Young-diagram inequalities for the SU(3) chain of linked triangles

For each n ∈ ℤ, the sites aₙ, bₙ and cₙ have three states (colours), P swaps two sites, and

H = Σₙ [P(aₙ, bₙ) + P(bₙ, cₙ) + P(aₙ, cₙ) + 2 P(cₙ, aₙ₊₁)].

Bound the ground-state energy per cell, e, in exact rationals.

Bounds and percentage ranges are rounded outwards (lower ends down, upper ends up), but values after ≈ are rounded to the nearest. The gap and percentages come from the printed bounds.

Averaged over n, let x = ⟨P(aₙ, bₙ) + P(bₙ, cₙ)⟩/2, y = ⟨P(aₙ, cₙ)⟩ and z = ⟨P(cₙ, aₙ₊₁)⟩, so that e = 2x + y + 2z. A block here is two groups of sites, with one coupling inside each and one between them. The sum P(A) of all swaps in a group equals Σ(column − row) over the boxes of its Young diagram, which has at most three rows and is written by row lengths. The swaps across are P(A; B) = P(A ∪ B) − P(A) − P(B), and α⊗β → γ gives the diagrams of A, B and A ∪ B. A block's lowest level, averaged over its images under the lattice's symmetries, is a linear inequality on the means, and a linear program combines these.

Single bonds give x ≥ −1, y ≥ −1 and z ≥ −1, so e ≥ −2 − 1 − 2 = −5. Such blocks of three gain nothing in x, y and z alone.

Blocks of up to four sites:
- 2P(a₁, c₁; b₁) − P(a₁, c₁) is least for [11]⊗[1] → [111], at 2(−3 + 1) − (−1) = −3, tied with [2]⊗[1] → [21], so 4x − y ≥ −3.
- P(a₁, b₁, a₂; c₁) is least for [21]⊗[1] → [211], at −2 − 0 = −2, so x + y + z ≥ −2 (the last optimum had −3).
Then e = (1/5)(4x − y) + (6/5)(x + y + z) + (4/5)z ≥ −3/5 − 12/5 − 4/5 = −19/5 = −3.8. An optimal point is x = −4/5, y = −1/5, z = −1. Such blocks of five or six gain nothing in x, y and z alone.

Bring in the uncoupled p = ⟨P(bₙ, aₙ₊₁) + P(cₙ, bₙ₊₁)⟩/2, which must cancel in the end:
- P(a₁, a₂; b₁, c₁) is least for [11]⊗[2] → [211], at −2 + 1 − 1 = −2, tied with [2]⊗[11] → [211] and [2]⊗[2] → [22], so x + y + z + p ≥ −2.
- 2P(b₁, a₂; c₁) − P(b₁, a₂) is least for [11]⊗[1] → [111], at 2(−3 + 1) − (−1) = −3, tied with [2]⊗[1] → [21], so 2x + 2z − p ≥ −3.
Then e = (1/2)(x + y + z) + (1/2)(x + y + z + p) + (1/2)(2x + 2z − p) ≥ −1 − 1 − 3/2 = −7/2 = −3.5. An optimal point is x = −1/2, y = −1/2, z = −1, p = 0.

Bring in the uncoupled q = ⟨P(aₙ, aₙ₊₁) + P(cₙ, cₙ₊₁)⟩/2, which must cancel in the end:
- 3P(a₂, b₂, c₂; c₁, a₃) + 5P(a₂, b₂, c₂) is least for [111]⊗[11] → [221], at 3(−2 + 3 + 1) + 5×(−3) = −9, tied with [111]⊗[2] → [311] and [21]⊗[2] → [221], so 10x + 5y + 6z + 6p + 6q ≥ −9.
- 2P(a₁, a₂; c₁) − P(a₁, a₂) is least for [11]⊗[1] → [111], at 2(−3 + 1) − (−1) = −3, tied with [2]⊗[1] → [21], so 2y + 2z − q ≥ −3.
Then e = (2/15)(4x − y) + (1/15)(10x + 5y + 6z + 6p + 6q) + (2/5)(2x + 2z − p) + (2/5)(2y + 2z − q) ≥ −2/5 − 3/5 − 6/5 − 6/5 = −17/5 = −3.4. An optimal point is x = −4/5, y = −1/5, z = −4/5, p = −1/5, q = 1.

All two-group blocks of up to six among seven consecutive sites (ordered a₁, b₁, c₁, a₂, …), with 12 unknowns, stay at −17/5. The uncoupled p and q were picked with hindsight, by trying subsets of the means in this program's certificate.

From above, take products of antisymmetrized blocks. A swap is −1 inside one, and between blocks its mean is the chance of equal colours. Periods of 1, 2, 3 and 4 cells were searched.
- Single sites, repeated every cell: give colour 1 to a₁, colour 2 to b₁ and colour 3 to c₁. Then x = 0, y = 0 and z = 0, so e ≤ 0.
- Pairs, repeated every cell: antisymmetrize c₁a₂ in colours {1, 2}; give colour 3 to b₁. Then x = 0, y = 1/2 and z = −1, so e ≤ −3/2 = −1.5.
- Up to three sites, repeated every cell: antisymmetrize a₁b₁c₁ in a singlet. Then x = −1, y = −1 and z = 1/3, so e ≤ −7/3 ≈ −2.3333.

Numerically, weighted clusters of 9 sites certify e ≥ −3.083 (1 s for the best cluster tried), and a matrix-product state of bond dimension 32 certifies e ≤ −3.037 (2 s). The gap between the rational bounds −17/5 and −7/3 is 1.067, about 23% of the best upper bound's depth below the infinite-temperature energy of 5/3. By the numerical bounds, the rational lower bound's own error is 29 to 35% of that gap.

The matrix-product state has x = −0.806, y = −0.614, z = −0.405, p = 0.453 and q = 0.497 (uncertified). Its excess over −17/5 is the sum of each inequality's slack times its multiplier:

inequality | slack | multiplier | product
4x − y ≥ −3 | 0.390 | 2/15 | 0.052
10x + 5y + 6z + 6p + 6q ≥ −9 | 1.140 | 1/15 | 0.076
2x + 2z − p ≥ −3 | 0.125 | 2/5 | 0.050
2y + 2z − q ≥ −3 | 0.465 | 2/5 | 0.186

These products, from the rounded means, add up to 0.364.

With coupling J on the z bonds, e = 2x + y + Jz. Leaving out the uncoupled pairs, the inequalities above give:

J | optimal x, y, z | e ≥
0 to 6/5 | −1, −1, 0 | −3
6/5 to 4 | −4/5, −1/5, −1 | −9/5 − J